Exactly solvable pieces for the spin-3/2 Heisenberg model on an eight-coordinated tetragonal net, J = (1/2, −1, 1/2)

Spins 3/2 sit on an infinite eight-coordinated tetragonal net. Its 3D cell has four sites (A1 to A4), and A1(0,0,1) is A1 shifted by (0,0,1) cells. Each cell's 16 bonds form three symmetry classes:
class 1, J₁ = 1/2: A1–A2, A1–A4, A2–A3, A3–A4 (making squares)
class 2, J₂ = −1: A1–A1(0,0,1), A2–A2(0,0,1), A3–A3(0,0,1), A4–A4(0,0,1) (making chains)
class 3, J₃ = 1/2: A1–A2(1,0,−1), A1–A2(0,−1,−1), A1–A4(0,1,0), A1–A4(1,0,−1), A2–A3(1,0,0), A2–A3(0,1,1), A3–A4(−1,0,0), A3–A4(0,1,0) (making sheets)
H = Σ J Sᵢ·Sⱼ counts each bond once, with ħ = 1. Bound the ground-state energy per site, e.

Decimal bounds are rounded outwards (lower ones down, upper ones up). Gaps and percentages come from the printed numbers.

Let cₖ be the mean of ⟨S·S⟩ over class k. The classes have 1, 1 and 2 bonds per site, so e = (1/2)c₁ − c₂ + c₃. An operator inequality on a small piece, averaged over its symmetry copies, constrains c₁, c₂ and c₃ in any state. Minimizing e under such constraints gives a lower bound. A piece's sites are numbered as listed, and a sum of spins shares its letter with its quantum number.

Single bonds allow −15/4 ≤ c₁, c₂, c₃ ≤ 9/4, so e ≥ −63/8, with the optimum c = (−15/4, 9/4, −15/4).

Stars.
(a) On the six-arm star {A1, A2, A4, A4(0,1,0), A2(1,0,−1), A2(0,−1,−1), A4(1,0,−1)}, K = S₂+…+S₇ and T = S₁+K give S₁·K = (1/2)T(T+1) − (1/2)K(K+1) − 15/8, with minimum −15 at (K, T) = (9, 15/2) (next −27/2 at (8, 13/2), then −12 at (7, 11/2)). Its bonds 1–2, 1–3 (class 1) and 1–4, 1–5, 1–6, 1–7 (class 3) give 2c₁ + 4c₃ ≥ −15, which the last optimum's −45/2 violates.
By c₂ ≤ 9/4 and (a), e = (−c₂) + (1/4)(2c₁ + 4c₃) ≥ −9/4 − 15/4 = −6, now at c = (−9/4, 9/4, −21/8).

Complete multipartite pieces.
(b) On the complete bipartite graph of 2 + 3 sites {A1, A3, A2, A4(0,1,0), A2(0,−1,−1)}, K = S₁+S₂, L = S₃+S₄+S₅ and T = K+L give K·L = (1/2)T(T+1) − (1/2)L(L+1) − (1/2)K(K+1), with minimum −33/2 at (K, L, T) = (3, 9/2, 3/2) (next −14 at (3, 9/2, 5/2)). Its bonds 1–3, 2–3 (class 1) and 1–4, 1–5, 2–4, 2–5 (class 3) give 2c₁ + 4c₃ ≥ −33/2, which the last optimum's −15 satisfies.
They gain nothing, as c = (−9/4, 9/4, −21/8) still satisfies all 7 inequalities kept for these pieces. The others aren't listed here.

Trial states give upper bounds.
Put A2 and A4 down and A1 and A3 up in every cell. Then 4 of 4, 0 of 4 and 8 of 8 bonds are antiparallel, so c = (−9/4, 9/4, −9/4) and e ≤ −45/8 = −5.625.
On each antiparallel bond, with i up and j down, now apply exp(−2iθ SˣᵢSʸⱼ), and write s = sin θ, u = cos θ. These gates commute, and a partner of spin S shortens a site's mean spin by u^(2S). Summing 2S over a site's partners gives m = 18. With g = uᵐ⁻¹, a gated bond's ⟨S·S⟩ is multiplied by gᵢgⱼ + s(gᵢ + gⱼ), and any other's by u^(2S) for each partner that its ends don't share:
  c₁ = −(9/4)u³⁴ − (9/2)su¹⁷
  c₂ = (9/4)u³⁶
  c₃ = −(9/4)u³⁴ − (9/2)su¹⁷
At s = 0.03, c ≈ (−2.3498, 2.2138, −2.3498) and e ≤ −5.7385.

Each row keeps the pieces above it, except in the last column. Gaps run from the exact fractions above to the −5.7385 of the gated state, relative to its magnitude.
pieces added | inequalities kept for these pieces (the strongest for each left side) | e ≥ | gap | e ≥ from these and single bonds
single bonds | 6 | −7.8750 | 37% | −7.8750
stars | 18 | −6.0000 | 4.6% | −6.0000
complete multipartite pieces | 7 | −6.0000 | 4.6% | −6.3750
The last column also rests on:
  for complete multipartite pieces, e = (−c₂) + (1/4)(2c₁ + 4c₃) ≥ −9/4 − 33/8 = −51/8
Of the inequalities kept in all rows together, 23 aren't printed above, as no bound in the table needs them.

So −6.0000 ≤ e ≤ −5.7385. The gated state leaves slack 0.0362 in c₂ ≤ 9/4 and 0.9012 in (a). Multiplied by 1 and 1/4, that is 14% and 86% of the gap of 0.2615. With e ≤ −5.7385, the inequalities above force c₁ ≤ 0.523; c₂ ≥ 1.988; c₃ ≤ −1.613.

Varying J₃ alone also uses:
  2c₁ ≥ −6, from equal weights on the two-arm star {A1, A2, A4}
  4c₃ ≥ −21/2, from equal weights on the four-arm star {A1, A4(0,1,0), A2(1,0,−1), A2(0,−1,−1), A4(1,0,−1)}
The bound is then a broken line:
J₃ | optimal c | e ≥
0 to 1/2 | (−3, 9/4, −9/4) | −15/4 − (9/2)J₃
1/2 to 2 | (−9/4, 9/4, −21/8) | −27/8 − (21/4)J₃